An electron in a ring with a magnetic field and a Robin wall: local-energy bounds

In effective atomic units, H = ½(−i∇ + A)² acts in the 2D continuum region 0.5 < r < 1, with ψ = 0 at r = 0.5 and ∂ψ/∂r = −½ψ at r = 1. The vector potential A_φ = 4r describes a uniform field B = 8. States go as e^(imφ). Bound E, the lowest level with m = −2, from both sides. Levels are counted within that sector.

Bounds, including intermediate ones, are rounded outwards (lower ones down, upper ones up). Gaps and shortfalls come from the printed numbers.

Here ½(m/r + A_φ)² = 2/r² − 8 + 8r². Since −8 + 8r² ≥ −6, and the lowest level without it is at least 7.64, E ≥ 1.640.

Put r = 0.5 + ½x and write the radial function as f(x). On 0 < x < 1,
  Hf = [−(2 + 4x + 2x²)f″ − (2 + 2x)f′ + (2 − 8x + 4x² + 8x³ + 2x⁴)f]/(1 + 2x + x²).
The boundary conditions are f(0) = 0 and f′(1) = −(1/4)f(1). If f > 0 inside, E lies between the extremes of the local energy e = Hf/f (Barta). For e to stay finite, f needs f″(0) = −f′(0).

For f = a₀ + a₁x + a₂x² + a₃x³ that means a₀ = 0, a₁ + 2a₂ = 0 and a₀ + 5a₁ + 9a₂ + 13a₃ = 0, so f = 26x − 13x² − x³ = x(26 − 13x − x²). Then e = (168 − 100x + 224x² + 164x³ − 56x⁴ − 34x⁵ − 2x⁶)/(26 + 39x − x² − 15x³ − x⁴), which is least near x = 0.39 and greatest at x = 1, so 4.26 ≤ E ≤ 91/12.

Degree 6 allows:
  f = x(28 − 14x + x² − 14x³ + 16x⁴ − 5x⁵) = 28x − 14x² + x³ − 14x⁴ + 16x⁵ − 5x⁶,
  f′ = 28 − 28x + 3x² − 56x³ + 80x⁴ − 30x⁵,
  f″ = −28 + 6x − 168x² + 320x³ − 150x⁴,
  (1 + 2x + x²)·Hf = 156x + 166x² + 352x³ − 560x⁴ − 48x⁵ + 146x⁶ − 6x⁷ + 80x⁸ − 8x⁹ − 10x¹⁰,
  e = (156 + 166x + 352x² − 560x³ − 48x⁴ + 146x⁵ − 6x⁶ + 80x⁷ − 8x⁸ − 10x⁹)/(28 + 42x + x² − 26x³ − 11x⁴ + 13x⁵ + 6x⁶ − 5x⁷).
Expand both polynomials in x^j(1 − x)^(9 − j):
j | numerator | denominator | ratio
0 | 156 | 28 | 5.571
1 | 1570 | 294 | 5.340
2 | 7296 | 1345 | 5.425
3 | 19656 | 3509 | 5.602
4 | 32936 | 5734 | 5.744
5 | 35102 | 6071 | 5.782
6 | 23618 | 4167 | 5.668
7 | 9714 | 1796 | 5.409
8 | 2314 | 444 | 5.212
9 | 268 | 48 | 5.583
The denominators are positive, so f has no other zero and e is a weighted mean of the ratios. Rows 8 and 5, rounded outwards, prove 5.211 ≤ E ≤ 5.782. Subdivision sharpens that to 5.409 ≤ E ≤ 5.660, with e least near x = 0.88.

The next level in the sector is Δ ≈ 39.3 higher. Polynomials fitted to flatten e about a numerical solution's energy, checked exactly, give:
degree | lower | upper | gap/Δ | seconds
5 | 5.0 | 6.1 | 0.028 | 0.008
7 | 5.511 | 5.550 | 9.9e-4 | 0.01
9 | 5.5282 | 5.5308 | 6.6e-5 | 0.02
11 | 5.52945 | 5.52958 | 3.3e-6 | 0.02
14 | 5.5295163 | 5.5295175 | 3.1e-8 | 0.02

At E ≈ 5.530 the eigenfunction's series begins x − 0.5x² + 0.0392x³ − 0.603x⁴ + 1.02x⁵, and f/28 begins x − 0.5x² + 0.0357x³ − 0.5x⁴ + 0.571x⁵. The printed f of degree 6 has ⟨r⟩ ≈ 0.8481, against 0.8484 for the eigenfunction (both uncertified). Its bounds are 0.0064 Δ apart, while its mean energy is only 2.9e-6 Δ above E (from unrounded values). The comparison bound falls short of the best upper bound by 0.099 Δ (potential's minimum).

Local-energy bounds on the same level as the outer wall moves:
outer wall's r | lower | upper
0.85 | 9.786 | 9.787
0.95 | 6.370 | 6.371
1 | 5.529 | 5.530
1.15 | 4.606 | 4.607